Relaxation rate of a facilitated spin chain with a softened constraint

In equilibrium the sites of an infinite chain independently hold 0 or 1, with probabilities 1/2 and 1/2. Site i is redrawn at rate 1 if at least one of the sets {i − 1, i + 2} and {i + 2, i + 3} holds only 1's, and at rate 1/20 otherwise. Bound the generator's gap Δ.

All bounds are rounded outwards (lower ones down, upper ones up). The percentage width comes from the printed bounds, as does the percentage after “at least”, which is rounded down.

Minus the generator is H = Σhᵢ, where hᵢ = g(1 − average over site i), and the rate g depends on the context, which is written with a dot for that site. Comparison with independent sites gives Δ ≥ 1/20.

On 2 free sites (in parentheses) between fixed ones, the nonzero blocks of H are
0(00,01,10,11)000 (and 5 more with this spectrum): [[2,−1,−1,0], [−1,2,0,−1], [−1,0,2,−1], [0,−1,−1,2]]/40, eigenvalues 0, 1/20 (×2), 1/10
0(00,01,10,11)010 (and 1 more with this spectrum): [[2,−1,−1,0], [−1,2,0,−1], [−1,0,21,−20], [0,−1,−20,21]]/40, characteristic polynomial x(20x − 1)(800x² − 880x + 61), eigenvalues 0, 1/20, (22 − √362)/40, (22 + √362)/40
0(00,01,10,11)011 (and 3 more with this spectrum): [[21,−20,−1,0], [−20,21,0,−1], [−1,0,21,−20], [0,−1,−20,21]]/40, eigenvalues 0, 1/20, 1, 21/20
0(00,01,10,11)110 (and 1 more with this spectrum): [[21,−1,−20,0], [−1,21,0,−20], [−20,0,40,−20], [0,−20,−20,40]]/40, characteristic polynomial x(x − 1)(40x² − 82x + 23), eigenvalues 0, (41 − √761)/40, 1, (41 + √761)/40
0(00,01,10,11)111 (and 1 more with this spectrum): [[2,−1,−1,0], [−1,2,0,−1], [−1,0,2,−1], [0,−1,−1,2]]/2, eigenvalues 0, 1 (×2), 2

On 3 free sites, the slowest blocks of H are
0(000,001,010,011,100,101,110,111)000 (and 1 more with this spectrum): [[3,−1,−1,0,−1,0,0,0], [−1,3,0,−1,0,−1,0,0], [−1,0,3,−1,0,0,−1,0], [0,−1,−1,3,0,0,0,−1], [−1,0,0,0,3,−1,−1,0], [0,−1,0,0,−1,3,0,−1], [0,0,−1,0,−1,0,3,−1], [0,0,0,−1,0,−1,−1,3]]/40, eigenvalues 0, 1/20 (×3), 1/10 (×3), 3/20
0(000,001,010,011,100,101,110,111)010 (and 2 more with this spectrum): [[3,−1,−1,0,−1,0,0,0], [−1,3,0,−1,0,−1,0,0], [−1,0,22,−20,0,0,−1,0], [0,−1,−20,22,0,0,0,−1], [−1,0,0,0,3,−1,−1,0], [0,−1,0,0,−1,3,0,−1], [0,0,−1,0,−1,0,22,−20], [0,0,0,−1,0,−1,−20,22]]/40, characteristic polynomial x(20x − 1)²(10x − 1)(800x² − 880x + 61)(800x² − 960x + 107), eigenvalues 0, 1/20 (×2), (22 − √362)/40, 1/10, (24 − √362)/40, …

Upper bounds. A test function Σₓe^(ikx)uₓ gives Δ ≤ f/S, its Dirichlet form over its variance, per site. Below, [w] is 1 where the string w occurs and 0 elsewhere. For u = [0000] at k = 0, f sums probability × rate × |change|² over one direction of each move that contributes: 000(1→0)000 1/128 × 1/40 × 16; 000(1→0)001 1/128 × 1/40 × 9; 000(1→0)010 1/128 × 1/40 × 4; 000(1→0)011 1/128 × 1/2 × 4; 000(1→0)10 1/64 × 1/40 × 1; 000(1→0)110 1/128 × 1/40 × 1; 000(1→0)111 1/128 × 1/2 × 1; 100(1→0)000 1/128 × 1/40 × 9; 100(1→0)001 1/128 × 1/40 × 4; 100(1→0)010 1/128 × 1/40 × 1; 100(1→0)011 1/128 × 1/2 × 1; 10(1→0)000 1/64 × 1/40 × 4; 10(1→0)001 1/64 × 1/40 × 1; 1(1→0)000 1/32 × 1/40 × 1. S is the Fourier sum of the covariances at all distances. The best few distinct bounds from each length of string, with k the best multiple of π/2 or π/3 for each u:
u | mean | covariance at distance 0, 1, … | k | S | f | Δ ≤
[0] | 1/2 | 1/4 | 0 | 1/4 | 13/128 | 13/32
[00] | 1/4 | 3/16, 1/16 | 0 | 5/16 | 157/1280 | 157/400
[10] | 1/4 | 3/16, −1/16 | π | 5/16 | 233/1280 | 233/400
[000] | 1/8 | 7/64, 3/64, 1/64 | 0 | 15/64 | 79/1280 | 79/300
[010] | 1/8 | 7/64, −1/64, 1/64 | π | 11/64 | 71/1280 | 71/220
[0000] | 1/16 | 15/256, 7/256, 3/256, 1/256 | 0 | 37/256 | 9/256 | 9/37
[00000] | 1/32 | 31/1024, 15/1024, 7/1024, 3/1024, … | 0 | 83/1024 | 203/10240 | 203/830
[000000] | 1/64 | 63/4096, 31/4096, 15/4096, 7/4096, … | 0 | 177/4096 | 453/40960 | 151/590
Optimizing u on 2, 3, 7, 9 sites (2, 4, 64, 256 parameters, 0.6 s) gives Δ ≤ 0.375, 0.187, 0.127, 0.122 at k = 0.

Lower bounds. Let εₘ be the least nonzero level of m consecutive terms with the worst fixed boundary. Terms more than 3 apart commute, so their products are ≥ 0, and ‖h‖ ≤ 1. Squaring the block and adding its translates, as Knabe did, then gives Δ ≥ (mεₘ − 3²)/(m − 3), which no length below makes positive. More flexibly, a semidefinite program makes Σᵢⱼhᵢhⱼ/(m − |i − j|) − γΣhᵢ/m + Y⊗1 − 1⊗Y ≥ 0 on the block, where Y acts on the excited states of m − 1 terms, within each class of strings that they connect. Over all translates Y cancels and only distant products are missing, so H² ≥ γH and Δ ≥ γ.
m | largest matrix | εₘ ≥ | that boundary | unknowns in Y | γ | seconds
4 | 16 | 1/20 | 0…000 | 448 | fails (≈ −0.17) | 0.1
5 | 32 | 1/20 | 0…000 | 1920 | 0.0258 | 2
6 | 64 | 1/20 | 0…000 | 7936 | 0.0949 | 81
7 | 128 | 0.049999 | 0…000 | – | not run | 0.2
8 | 256 | 0.049999 | 0…000 | – | not run | 0.9

What mattered at m = 5. Each version of that inequality is limited by a worst block state (uncertified), whose products at distance 0, 1, … add up to about the best γ, in units of its energy. With Y = 0 it has 66, ≈0, 4, 29, 1% of its energy on successive terms (averaged over degenerate states), whereas Y forces equal shares.
version | % of its energy in the leading contexts | products by distance | γ
Y = 0 | 0·111: 22, 0·011: 21, 1·110: 15, 1·010: 14, the rest: 28 | 0.755, 0.045, −0.197, −1.082, 0.004 | none
no products beyond distance 3 | 1·111: 12, 1·110: 10, 0·111: 10, 0·011: 10, the rest: 58 | 0.563, −0.053, −0.451, −0.143 | none
full | 0·011: 14, 0·000: 9, 1·110: 9, 1·000: 7, the rest: 61 | 0.5259, −0.0297, −0.3257, −0.1880, 0.0434 | 0.0258

So 0.0949 ≤ Δ ≤ 0.122, a width of 22% of the upper bound. The level ε₈ ≤ 0.050001, with ≈0, ≈0, ≈0, ≈0, ≈0, ≈0, 50, 50% of its energy on successive terms (averaged over its degenerate states), lies at least 47% below Δ: the ends put it inside the bulk gap.